Two bosons and an impurity in a one-dimensional trap

Two identical bosons A of mass 1 and an atom B of mass 6 move on a continuous line, each in a harmonic trap with ħ = ω = 1. Pairs repel by gδ(x − x′), with g(AA) = 2 and g(AB) = 1. E is the lowest level of odd parity of the internal motion, without the centre of mass's ½.

Bounds are rounded outwards (lower ones down, upper ones up). Gaps come from the printed numbers.

In mass-scaled coordinates this is a plane oscillator, where a pair of reduced mass μ makes a δ line of strength γ = g√μ: 2√(1/2) = 1.4142 for AA and 1√(6/7) = 0.92582 for AB. Each ordering fills a wedge of angle φ, with cos²φ = (1/2) × (6/7)/1² = 3/7 (49.107°) for AAB and cos²φ = (6/7) × (6/7)/6² = 1/49 (81.787°) for ABA. Free levels are 2, 4, 4, 6, 6, 6, 8, 8, …, and hard cores on all three pairs give 1 + 180°/49.107° in AAB, so 2 ≤ E ≤ 4.666.

In the free state with (1, 0) quanta along and across AA, √π V = 1.4142 + 2 × 0.92582 × 3/7 ≈ 2.208, so first order estimates 2 + 2.208/√π = 3.246.

Weinstein weakens each line by letting it act on only n Hermite modes. With G their free resolvent, each negative eigenvalue of 1/γ + G(ε) is a level lifted above ε. Take ε = 2.89 and the mode x exp(−x²/2), which leaves 1.39 for the motion across. On one line G = Γ(−0.445)/2Γ(0.055) = −0.10196. Between lines whose directions differ by θ, √π G = Σⱼ C(2j, j) 4⁻ʲ cos²ʲ⁻¹θ (cos²θ − 2j sin²θ)/(2j + 2 − ε):
AA and AB, θ = 49.107°: √(3/7) × [−1/0.89 − (5/14)/1.11 − (117/392)/3.11 − (135/784)/5.11 − 0.0892/7.11 + …], so the whole series gives G = −0.58930
AB and the other AB, θ = 180° − 81.787°: −√(1/49) × [−1/0.89 − (95/98)/1.11 − (573/19208)/3.11 − 0.000762/5.11 − 1.82×10⁻⁵/7.11 + …], so G = 0.16173.
On AA and the normalized sum of the AB modes (whose coupling to AA gains √2), 1/γ + G = [[0.70711 − 0.10196, −0.83340], [−0.83340, 1.08012 − 0.10196 + 0.16173]], with eigenvalues −0.0027 and 1.75. Of one free level under 2.89, none can stay, so E ≥ 2.89. At 2.94, [[0.653, −0.811], [−0.811, 1.186]] lifts zero of one, too few.

Rayleigh–Ritz with polynomials in each wedge's polar coordinates gives upper bounds. Gaps are relative to the shift from 2, about 0.921.
n | trial functions | lower | upper | gap | time
1 | 4 | 2.89 | 3.07 | 20% | 40 ms
2 | 12 | 2.9187 | 2.9222 | 0.38% | 40 ms
4 | 40 | 2.92085 | 2.92113 | 0.030% | 50 ms
8 | 84 | 2.921083 | 2.921120 | 0.0040% | 70 ms
16 | 180 | 2.9211141 | 2.9211198 | 0.00062% | 0.16 s
32 | 288 | 2.92111880 | 2.92111971 | 9.9×10⁻⁵% | 0.34 s
So 2.92111880 ≤ E ≤ 2.92111971. Eight modes give 2.311 without AA (whose trial ⟨V⟩ is 0.366) and 2.487 without AB (whose trial ⟨V⟩ is 0.300).

The same methods enclose the other low levels of this symmetry.
level | free | bounds (lower at n = 8) | all cores hard
second | 4 | [4.632741, 4.632743] | 1 + 360°/81.787° ≈ 5.402 in ABA
third | 4 | [4.82433, 4.82446] | 3 + 180°/49.107° ≈ 6.665 in AAB
fourth | 6 | [6.450958, 6.450959] | 3 + 360°/81.787° ≈ 7.402 in ABA
fifth | 6 | [6.648617, 6.648619] | 1 + 360°/49.107° ≈ 8.331 in AAB
sixth | 6 | [6.75606, 6.75635] | 5 + 180°/49.107° ≈ 8.665 in AAB

Scaling all couplings:
g(AA), g(AB) | lower at n = 16 | upper
0.2, 0.1 | 2.1205997 | 2.1205998
1, 0.5 | 2.5323474 | 2.5323489
4, 2 | 3.428169 | 3.428181
20, 10 | 4.3478068 | 4.3478112